Consistent marginals for a spin-(½, 5/2) Heisenberg strip with two sites, one triangle and one square per cell

Each cell n ∈ ℤ has spins aₙ and bₙ of lengths ½ and 5/2 (ħ = 1), and

H = Σₙ [aₙ·bₙ + aₙ·aₙ₊₁ + aₙ·aₙ₊₂ + bₙ·bₙ₊₁].

Bound the ground-state energy per cell, e, by requiring a cluster's density matrix to look translation invariant.

Gaps and percentages come from the printed, rounded numbers.

On the consecutive sites a₁, b₁, a₂, b₂, a₃ (written a₁…a₃), sharing each term equally among its copies gives

K = (1/2) (a₁·b₁ + a₂·b₂ + a₁·a₂ + a₂·a₃) + a₁·a₃ + b₁·b₂,

whose translates add up to H. The lowest sectors of K begin at −10.3252 for total spin ½ (6 multiplets), −9.348 for 3/2 (8) and −7.655 for 5/2 (8). So e ≥ −10.326 (bounds are verified and rounded outwards). Averaged over translations, the true state has the same reduced density matrix (marginal) on a₁b₁a₂ and a₂b₂a₃, and minimizing ⟨K⟩ under that condition raises the bound to −9.863. To see what matters, each row below requires one more operator to have the same mean on all its copies in the cluster. Each was picked for its gain and simplicity, from up to 13 tried at that step.

operator | copies' means in the previous optimal density matrix | e ≥ | part of the full gain so far
bₙ·aₙ₊₁ | 1.24, −0.69 | −9.900 | 92%
aₙ·bₙ | −1.62, −1.21 | −9.863 | 100%

The multipliers of these conditions add terms that cancel between translates. Rounded, they give the certificate

K′ = 0.25 a₁·b₁ + 0.75 a₂·b₂ + 0.5 a₁·a₂ + 0.5 a₂·a₃ + a₁·a₃ + b₁·b₂ + 0.75 b₁·a₂ − 0.75 b₂·a₃.

The lowest sectors of K′ begin at −9.8833 for total spin ½, −9.137 for 3/2 and −7.493 for 5/2. So e ≥ −9.884. The last row's −9.863 uses the multipliers before rounding, in a separate certificate.

Matrix-product states of bond dimension χ give e ≤ −8.319 (χ = 2), −8.526 (χ = 4), −8.610 (χ = 8), −8.638 (χ = 16) and −8.645 (χ = 32). The best product state found has −7.500, so the correlation energy is about 1.145. The table's three lower bounds impose no condition, equal means for the terms of H, and equal marginals. The gap from the third to −8.645 is given relative to the correlation energy.

best cluster tried of each length | states | no condition | terms of H | marginals | gap | time
a₁…a₃ | 288 | −10.326 | −10.132 | −9.863 | 106% | 0.6 s
b₁…a₄ | 1728 | −9.399 | −9.160 | −8.950 | 27% | 0.7 s
b₁…b₄ | 10368 | −9.064 | −8.962 | −8.918 | 24% | 6 s

Hence −8.918 ≤ e ≤ −8.645. The lower bound comes from the marginals on b₁…b₄, by a separate certificate that is not printed. On b₁…b₄, operators outside H close 14% of the gap left at −8.962.

uncertified mean | optimum on 5 spins | on 7 | trial state
aₙ·bₙ | −1.335 | −1.536 | −1.525
aₙ·aₙ₊₁ | −0.406 | −0.327 | −0.314
aₙ·aₙ₊₂ | 0.250 | 0.211 | 0.194
bₙ·bₙ₊₁ | −8.372 | −7.266 | −7.000
bₙ·aₙ₊₁ | 1.146 | 1.180 | 1.163

The optimum has entropy 1.00 bits on a₁…a₃ but 3.06 on a₁b₁a₂, a drop that no translation-invariant state can have. On b₁…b₄ the drop is 1.9 bits.